Gap of an Ising-like XXZ ferromagnet on the square–octagon lattice

Spins ½ sit on the square–octagon lattice (each site has 2 square bonds and 1 linking bond). H sums a term h over the bonds: P + (3/2)Q on square bonds and (1/2)P + (3/4)Q on linking bonds, where P projects on |↑↑⟩ − |↓↓⟩ and Q on the singlet. Bound the least nonzero level Δ in the limit of large tori.

All bounds are rounded outwards (lower ones down, upper ones up). The percentage width comes from the printed bounds.

In Pauli matrices, h = 5/8 − (5/8)XX′ − (1/8)YY′ − (1/8)ZZ′ on square bonds and h = 5/16 − (5/16)XX′ − (1/16)YY′ − (1/16)ZZ′ on linking bonds. The two uniform products of |↑⟩ ± |↓⟩ have zero energy, and overlap by 0 per site.

Upper bounds. Call one ground state's spin 0 and the orthogonal spin 1. Then h on square bonds gives 01 the energy 5/4, with amplitude −1/4 for 01 ↔ 10; h on linking bonds gives 01 the energy 5/8, with amplitude −1/8 for 01 ↔ 10. Waves of a few flips become orthogonal to both ground states on large tori. One flip spread evenly over all sites costs 2 × 1 + 1 × 1/2 = 5/2.

Lower bounds come from H² ≥ γH. In H², products of disjoint bonds are ≥ 0, and adjacent ones obey {h,h′} ≥ −c(h + h′), with c set by the worse parity sector of three spins:
linking then square, on ↑↑↑, ↓↓↑, ↓↑↓, ↑↓↓: h + h′ = [[6,−2,0,−4], [−2,8,−6,0], [0,−6,9,−3], [−4,0,−3,7]]/8, {h,h′} = [[8,−10,12,−10], [−10,12,−15,13], [12,−15,18,−15], [−10,13,−15,12]]/32, c = (−16 + 3√34)/40 ≤ 0.038
square then square, on ↑↑↑, ↓↓↑, ↓↑↓, ↑↓↓: h + h′ = [[4,−2,0,−2], [−2,5,−3,0], [0,−3,6,−3], [−2,0,−3,5]]/4, {h,h′} = [[8,−10,12,−10], [−10,12,−15,13], [12,−15,18,−15], [−10,13,−15,12]]/16, c = 1/20
Also h ≤ h² ≤ (3/2)h on square bonds and (1/2)h ≤ h² ≤ (3/4)h on linking bonds. So the weakest bonds, the linking ones, are left with γ = 1/2 − 4 × 0.038, and Δ ≥ 0.348.

Knabe's argument squares the star of bonds at each site, which counts each adjacent pair once and each h² twice. The star of 3 has gap ≥ 0.618 (a root of 32x³ − 160x² + 208x − 75). Then the weakest bonds, the square ones, are left with γ = 0.618 + 0.618 − 3/2 ≈ −0.26, which proves nothing.
The squares of bonds have gap 2. Square each instead, correct the count of h², and pay c for the adjacent pairs left over. Then the weakest bonds, the linking ones, are left with γ = 1/2 − 4 × 0.038, and Δ ≥ 0.348.

A semidefinite program instead splits H² − γH, sharing out its nearby products and each P and Q among clusters so that every cluster's operator is ≥ 0:
clusters added | shapes so far | unknown weights | Δ ≥ | seconds
three connected sites | 2 | 6 | 0.547 | 0.02
a site with its neighbours and all their mutual bonds | 3 | 12 | 0.593 | 0.04
loops of 4 and 8 sites | 5 | 26 | 1.84 | 0.6
all connected sets of 4 | 8 | 47 | 1.85 | 0.7
all connected sets of 5 | 15 | 133 | 1.85 | 0.9
Without the products of disjoint bonds, the last row would give 0.599.

So 1.85 ≤ Δ ≤ 5/2, a width of 26% of the upper bound.